A sum of squares for the Majorana–Hubbard model on a graph of six sites and six bonds

The γᵢ are Hermitian, with γᵢγⱼ + γⱼγᵢ = 2δᵢⱼ, and act on 8 states, of both fermion parities. A string is a Hermitian product such as iγ₁γ₂, and squares to 1. Enclose the lowest eigenvalue E₀ of
  (a) H = 3iγ₁γ₂ + 3iγ₂γ₃ + 3iγ₂γ₄ + 3iγ₃γ₅ + 3iγ₄γ₅ + 3iγ₄γ₆ − 2γ₂γ₃γ₄γ₅
  (b) H = −iγ₁γ₂ − 2iγ₂γ₃ − 2iγ₂γ₄ + 3iγ₃γ₅ − 2iγ₄γ₅ − iγ₄γ₆ − γ₂γ₃γ₄γ₅
  (c) H = iγ₁γ₂ + iγ₂γ₃ + iγ₂γ₄ − iγ₃γ₅ + iγ₄γ₅ + iγ₄γ₆ + 2γ₂γ₃γ₄γ₅

Bounds are rounded outwards (lower ones down, upper ones up). Unless stated otherwise, percentages come from the rounded numbers as printed.

(a) Giving each term its own lowest eigenvalue, E₀ ≥ −20. The aim is to write the energy as a constant plus squares A†A, whose means cannot be negative. Take
  A₁ = 2 − 3iγ₂γ₄ + 3iγ₄γ₅ − 6γ₂γ₃γ₄γ₅ + 2γ₂γ₅ + 3iγ₁γ₃γ₄γ₅
    A₁†A₁ = 71 + 24iγ₄γ₅ − 24γ₂γ₃γ₄γ₅ + 36iγ₃γ₅ − 18γ₁γ₂γ₃γ₅ + 36iγ₂γ₃ + 36iγ₁γ₂
  A₂ = 6 + 12iγ₂γ₄ − 2γ₂γ₅ − 6γ₂γ₆ + 3iγ₁γ₃γ₄γ₅
    A₂†A₂ = 229 + 144iγ₂γ₄ + 48iγ₄γ₅ + 144iγ₄γ₆ + 72γ₁γ₂γ₃γ₅ − 36iγ₁γ₂γ₃γ₄γ₅γ₆
Let W = 4A₁†A₁ + A₂†A₂, and compare it with the energy term by term:
operator | coefficient in W | in 48H
iγ₁γ₂ | 4·36 = 144 | 144
iγ₂γ₃ | 4·36 = 144 | 144
iγ₂γ₄ | 144 | 144
iγ₃γ₅ | 4·36 = 144 | 144
iγ₄γ₅ | 4·24 + 48 = 144 | 144
iγ₄γ₆ | 144 | 144
γ₂γ₃γ₄γ₅ | 4·(−24) = −96 | −96
γ₁γ₂γ₃γ₅ | 4·(−18) + 72 = 0 | 0
iγ₁γ₂γ₃γ₄γ₅γ₆ | −36 | 0
1 | 4·71 + 229 = 513 | 0
So 48H = W − 513 + 36iγ₁γ₂γ₃γ₄γ₅γ₆. As ⟨W⟩ ≥ 0 and no string's mean exceeds 1 in size, E₀ ≥ (−513 − 36)/48 = −183/16 = −11.4375.

For an upper bound, start from the state with iγ₁γ₂ = iγ₃γ₅ = iγ₄γ₆ = −1. With c = cos θ and s = sin θ, U = exp(iθG/2) has U†PU = cP + i·sPG if P anticommutes with G. Apply U in turn for
  G = iγ₂γ₆, c₁ = 4/5, s₁ = 3/5
  G = iγ₅γ₆, c₂ = 12/13, s₂ = −5/13
Only products of the fixed strings have nonzero means in the starting state, so ⟨iγ₁γ₂⟩ = −c₁ = −4/5, ⟨iγ₂γ₃⟩ = 0, ⟨iγ₂γ₄⟩ = −s₁ = −3/5, ⟨iγ₃γ₅⟩ = −c₂ = −12/13, ⟨iγ₄γ₅⟩ = c₁s₂ = −4/13, ⟨iγ₄γ₆⟩ = −c₁c₂ = −48/65, ⟨γ₂γ₃γ₄γ₅⟩ = s₁c₂ = 36/65. This gives ⟨H⟩ = 3·(−4/5) + 3·(−3/5) + 3·(−12/13) + 3·(−4/13) + 3·(−48/65) − 2·(36/65) = −729/65 ≤ −11.2153.

Hence −11.4375 ≤ E₀ ≤ −11.2153, a gap of 2.0% of the trial energy's depth below the spectrum's mean (at 0). Numerically (uncertified) E₀ ≈ −11.3712, so the upper bound has 70% of the slack. Of the unrounded lower bound's slack in the ground state, in shares rounded to add up, the squares in turn hold 66%, 34%, and the leftover terms 0%.

(b) Term by term, E₀ ≥ −12. Take
  A₁ = 1 − 5iγ₂γ₄ − 3γ₂γ₃γ₄γ₅ − γ₃γ₄ − 2γ₂γ₅ − γ₂γ₆
    A₁†A₁ = 41 − 10iγ₂γ₄ − 10γ₂γ₃γ₄γ₅ + 30iγ₃γ₅ − 10iγ₂γ₃ − 20iγ₄γ₅ − 10iγ₄γ₆ − 6γ₃γ₄γ₅γ₆ − 2γ₂γ₃γ₄γ₆
  A₂ = 2iγ₃γ₅ − 2iγ₄γ₅ − 4γ₂γ₃γ₄γ₅ + γ₂γ₆ − 2iγ₁γ₃γ₄γ₅
    A₂†A₂ = 29 − 16iγ₂γ₄ − 16iγ₂γ₃ + 8γ₃γ₄γ₅γ₆ − 16iγ₁γ₂ − 4iγ₁γ₂γ₃γ₄γ₅γ₆
Let W = 8A₁†A₁ + 5A₂†A₂:
operator | in W | in 80H
iγ₁γ₂ | 5·(−16) = −80 | −80
iγ₂γ₃ | 8·(−10) + 5·(−16) = −160 | −160
iγ₂γ₄ | 8·(−10) + 5·(−16) = −160 | −160
iγ₃γ₅ | 8·30 = 240 | 240
iγ₄γ₅ | 8·(−20) = −160 | −160
iγ₄γ₆ | 8·(−10) = −80 | −80
γ₂γ₃γ₄γ₅ | 8·(−10) = −80 | −80
γ₃γ₄γ₅γ₆ | 8·(−6) + 5·8 = −8 | 0
γ₂γ₃γ₄γ₆ | 8·(−2) = −16 | 0
iγ₁γ₂γ₃γ₄γ₅γ₆ | 5·(−4) = −20 | 0
1 | 8·41 + 5·29 = 473 | 0
So 80H = W − 473 + 8γ₃γ₄γ₅γ₆ + 16γ₂γ₃γ₄γ₆ + 20iγ₁γ₂γ₃γ₄γ₅γ₆. Thus E₀ ≥ (−473 − 8 − 16 − 20)/80 = −6.4625.

For an upper bound, start from the uniform mixture with iγ₂γ₄ = 1, iγ₃γ₅ = −1. Apply U in turn for
  G = iγ₃γ₄, c₁ = 4/5, s₁ = −3/5
  G = iγ₁γ₄, c₂ = 12/13, s₂ = 5/13
  G = iγ₂γ₆, c₃ = 12/13, s₃ = −5/13
Then ⟨iγ₁γ₂⟩ = c₁s₂c₃ = 48/169, ⟨iγ₂γ₃⟩ = −s₁c₃ = 36/65, ⟨iγ₂γ₄⟩ = c₁c₂c₃ = 576/845, ⟨iγ₃γ₅⟩ = −c₁ = −4/5, ⟨iγ₄γ₅⟩ = −s₁c₂ = 36/65, ⟨iγ₄γ₆⟩ = −c₁c₂s₃ = 48/169, ⟨γ₂γ₃γ₄γ₅⟩ = −c₂c₃ = −144/169. This gives ⟨H⟩ = −48/169 − 2·(36/65) − 2·(576/845) + 3·(−4/5) − 2·(36/65) − 48/169 + 144/169 = −4812/845 ≤ −5.6946.

Hence −6.4625 ≤ E₀ ≤ −5.6946, a gap of 13% of the trial energy's depth below the spectrum's mean (at 0). Numerically E₀ ≈ −6.2480, so the upper bound has 72% of the slack. The squares hold 14%, 1%, and the leftover terms 85%.

(c) Term by term, E₀ ≥ −8. Take
  A₁ = 6 + 10iγ₂γ₄ − 6γ₂γ₅ − 4γ₂γ₆ − iγ₁γ₃γ₄γ₅
    A₁†A₁ = 189 + 120iγ₂γ₄ + 120iγ₄γ₅ + 80iγ₄γ₆ − 20γ₁γ₂γ₃γ₅ + 8iγ₁γ₂γ₃γ₄γ₅γ₆
  A₂ = 4iγ₂γ₄ + 2iγ₃γ₅ − γ₂γ₃γ₄γ₅ + γ₁γ₄ − γ₃γ₄
    A₂†A₂ = 23 + 16γ₂γ₃γ₄γ₅ − 8iγ₃γ₅ + 8iγ₁γ₂ + 8iγ₂γ₃ − 4iγ₂γ₄ − 4iγ₄γ₅ + 2γ₁γ₂γ₃γ₅
Let W = A₁†A₁ + 10A₂†A₂:
operator | in W | in 80H
iγ₁γ₂ | 10·8 = 80 | 80
iγ₂γ₃ | 10·8 = 80 | 80
iγ₂γ₄ | 120 + 10·(−4) = 80 | 80
iγ₃γ₅ | 10·(−8) = −80 | −80
iγ₄γ₅ | 120 + 10·(−4) = 80 | 80
iγ₄γ₆ | 80 | 80
γ₂γ₃γ₄γ₅ | 10·16 = 160 | 160
γ₁γ₂γ₃γ₅ | −20 + 10·2 = 0 | 0
iγ₁γ₂γ₃γ₄γ₅γ₆ | 8 | 0
1 | 189 + 10·23 = 419 | 0
So 80H = W − 419 − 8iγ₁γ₂γ₃γ₄γ₅γ₆. Thus E₀ ≥ (−419 − 8)/80 = −5.3375.

For an upper bound, start from the state with iγ₁γ₂ = iγ₄γ₆ = −1, iγ₃γ₅ = 1. Apply U in turn for
  G = iγ₁γ₄, c₁ = 3/5, s₁ = −4/5
  G = iγ₃γ₄, c₂ = 4/5, s₂ = −3/5
  G = iγ₁γ₃, c₃ = 40/41, s₃ = −9/41
Then ⟨iγ₁γ₂⟩ = −c₁c₃ − s₁s₂s₃ = −12/25, ⟨iγ₂γ₃⟩ = −s₁s₂c₃ + c₁s₃ = −3/5, ⟨iγ₂γ₄⟩ = s₁c₂ = −16/25, ⟨iγ₃γ₅⟩ = c₂c₃ = 32/41, ⟨iγ₄γ₅⟩ = s₂ = −3/5, ⟨iγ₄γ₆⟩ = −c₁c₂ = −12/25, ⟨γ₂γ₃γ₄γ₅⟩ = s₁c₃ − c₁s₂s₃ = −881/1025. This gives ⟨H⟩ = −12/25 − 3/5 − 16/25 − 32/41 − 3/5 − 12/25 + 2·(−881/1025) = −5432/1025 ≤ −5.2995.

Hence −5.3375 ≤ E₀ ≤ −5.2995, a gap of 0.72% of the trial energy's depth below the spectrum's mean (at 0). Numerically E₀ ≈ −5.3022, so the lower bound has 93% of the slack. The squares hold 17%, 83%, and the leftover terms 0%.